A donor in a parabolic well and a perpendicular magnetic field

The confinement has ω_z = 4, and B = 0.5 lies along z. In effective atomic units and without spin, H = ½(p + A)² + 8z² − 1/r, with A = (−0.25y, 0.25x, 0). Enclose E, the lowest level with L_z = m = 0 and even parity under z → −z, in the 3D continuum.

Bounds, including intermediate ones, are rounded outwards (lower ones down, upper ones up), and each ε up to which W ≥ 0 is proved is rounded down. Gaps and percentages come from the printed numbers.

In this sector H = H₀ − 1/r with H₀ = ½p² + 0.03125ρ² + 8z², where ρ² = x² + y². Its transverse frequency is 0.25. Its spectrum in the sector starts at E₀ = 0.25 + 0.5·4 = 2.25.

Dropping the harmonic terms leaves the Coulomb level n = 1, so E ≥ −1/2. By the diamagnetic inequality, 0.265(p + A)² − 1/r ≥ −0.5/0.53. The rest of H is at least 1.488, so E ≥ 0.544. Giving 0.27p² to the attraction puts its level n = 1 at −0.5/0.54. Then H₀ − 0.27p² starts at 2.25·√0.46 ≥ 1.526. Together, E ≥ 0.600. From above, the trial function e^(−λr) with nℓ = 1s has ⟨H⟩ = 0.5λ² − λ + 8.0625/λ², and λ = 2.3 gives E ≤ 1.870.

To prove E ≥ ε, show that H − ε has no negative eigenvalue. For a share t of the kinetic energy, write H − ε = [t(p² + λ²)/2 − 1/r] + W. The bracket is diagonal in the Sturmians, which are Coulomb functions with the common exponent λ and ⟨1/r⟩ = 1. Its entries are tλn − 1, with n = radial nodes + ℓ + 1, so only the first few are negative. If W ≥ 0, then W ≥ WP(PWP)⁻¹PW for any projector P (Aronszajn), and with P on a few Sturmians that leaves a finite matrix. For one function φ, with w = ⟨s, Wφ⟩ on each Sturmian s, the determinant changes sign, so that one negative eigenvalue is lifted, if ⟨φ, Wφ⟩ + Σw²/(tλn − 1) < 0. Sturmians left out of a table have w = 0.

Take t = 0.25, λ = 3 and ε = 0.82. Then H₀ − 0.125p² starts at 2.25·√0.75 ≥ 1.9485. That is at least ε + tλ²/2 = 1.945, so W ≥ 0. For the single Sturmian φ with nℓ = 1s,
  Wφ = [2.25/r − 5.32 + 0.03125ρ² + 8z²]φ.
The table has each operator's element between s and φ at λ = 1. By scaling, w is their sum with the weights −5.32/3 ≈ −1.7733, 0.03125/3³ ≈ 0.0011574 and 8/3³ ≈ 0.29630, plus 2.25 for s = φ.
s (nℓ) | overlap | ρ² | z² | w | tλn − 1 | w²/(tλn − 1)
1s | 1 | 2 | 1 | 0.7753 | −0.25 | −2.404
2s | −√2/2 | −3√2 | −3√2/2 | 0.6205 | 0.5 | 0.7700
3s | 0 | 2√3 | √3 | 0.5172 | 1.25 | 0.2140
3d | 0 | −√6 | √6 | 0.7229 | 1.25 | 0.4181
4s | 0 | −1 | −1/2 | −0.1493 | 2 | 0.01115
4d | 0 | 1 | −1 | −0.2951 | 2 | 0.04354
The last column and ⟨φ, Wφ⟩ = 0.7753 add up to −0.17 < 0. That lifts the bracket's only negative entry, so E ≥ 0.82.

Now P takes all Sturmians with n ≤ N. The upper bound is Rayleigh–Ritz's in the same shells, with its own λ, and both are checked in interval arithmetic.
N | functions | λ | t | lower | upper | gap/binding | seconds, given λ
1 | 1 | 2.9 | 0.26 | 0.84 | 1.87 | 0.87 | 0.008
2 | 2 | 4 | 0.15 | 0.86 | 1.63 | 0.65 | 0.008
3 | 4 | 3.5 | 0.174 | 0.977 | 1.22 | 0.21 | 0.009
5 | 9 | 3.5 | 0.165 | 1.038 | 1.103 | 0.055 | 0.01
7 | 16 | 4 | 0.129 | 1.0592 | 1.0775 | 0.015 | 0.01
10 | 30 | 4 | 0.129 | 1.0667 | 1.0705 | 0.0032 | 0.01
14 | 56 | 5 | 0.08659 | 1.06792 | 1.06831 | 3.3e-4 | 0.03
20 | 110 | 5 | 0.08658 | 1.0681091 | 1.0681193 | 8.6e-6 | 0.06
28 | 210 | 6 | 0.06174 | 1.068114560 | 1.068114659 | 8.4e-8 | 0.3
The binding energy obeys 1.181885341 ≤ E₀ − E ≤ 1.181885440, and relative gaps use its lower end. The earlier lower bounds fall short of the best upper one by 133% (free atom), 44% (diamagnetic inequality), 40% (shared kinetic energy) and 21% (one-function projection).

Keeping only the lowest angular momenta, at N = 14 and the same λ, with t searched afresh:
max ℓ | its weight in ψ at N = 28 (uncertified) | lower | upper
0 | 0.8755 | 0.87 | 1.59
2 | 0.1053 | 1.017 | 1.18
4 | 0.0157 | 1.053 | 1.098
6 | 0.0028 | 1.0635 | 1.0762
8 | 5.6e-4 | 1.0666 | 1.0704

At N = 14 and λ = 5, a small t leaves more Sturmians with tλn < 1, and a large t makes W ≥ 0 fail sooner:
t | 1/(tλ) | W ≥ 0 is proved up to ε = | lower
0.009 | 22.2 | 2.127 | none found
0.02 | 10.0 | 1.977 | 1.043
0.05 | 4.00 | 1.568 | 1.0652
0.08659 | 2.31 | 1.068 | 1.06792
0.17 | 1.18 | −0.076 | −0.08

The best Ritz function's moments (uncertified), with the first trial's in brackets, are ⟨1/r⟩ ≈ 1.62 (2.30), ⟨ρ²⟩ ≈ 0.942 (0.378) and ⟨z²⟩ ≈ 0.114 (0.189).

Other levels, bounded the same way:
sector | level | lower | upper | level − E ≥ | ≤
m = 0, odd in z | 1 | 5.4117 | 5.4118 | 4.3435 | 4.3437
m = −1, even in z | 1 | 1.7483 | 1.7484 | 0.6801 | 0.6803
m = −1, odd in z | 1 | 5.7818 | 5.7819 | 4.7136 | 4.7138

Varying B:
B | E₀ | binding at least | at most
0.175 | 2.0875 | 1.0463 | 1.0465
0.35 | 2.175 | 1.1222 | 1.1223
0.5 | 2.25 | 1.1818 | 1.1819
0.7 | 2.35 | 1.2547 | 1.2548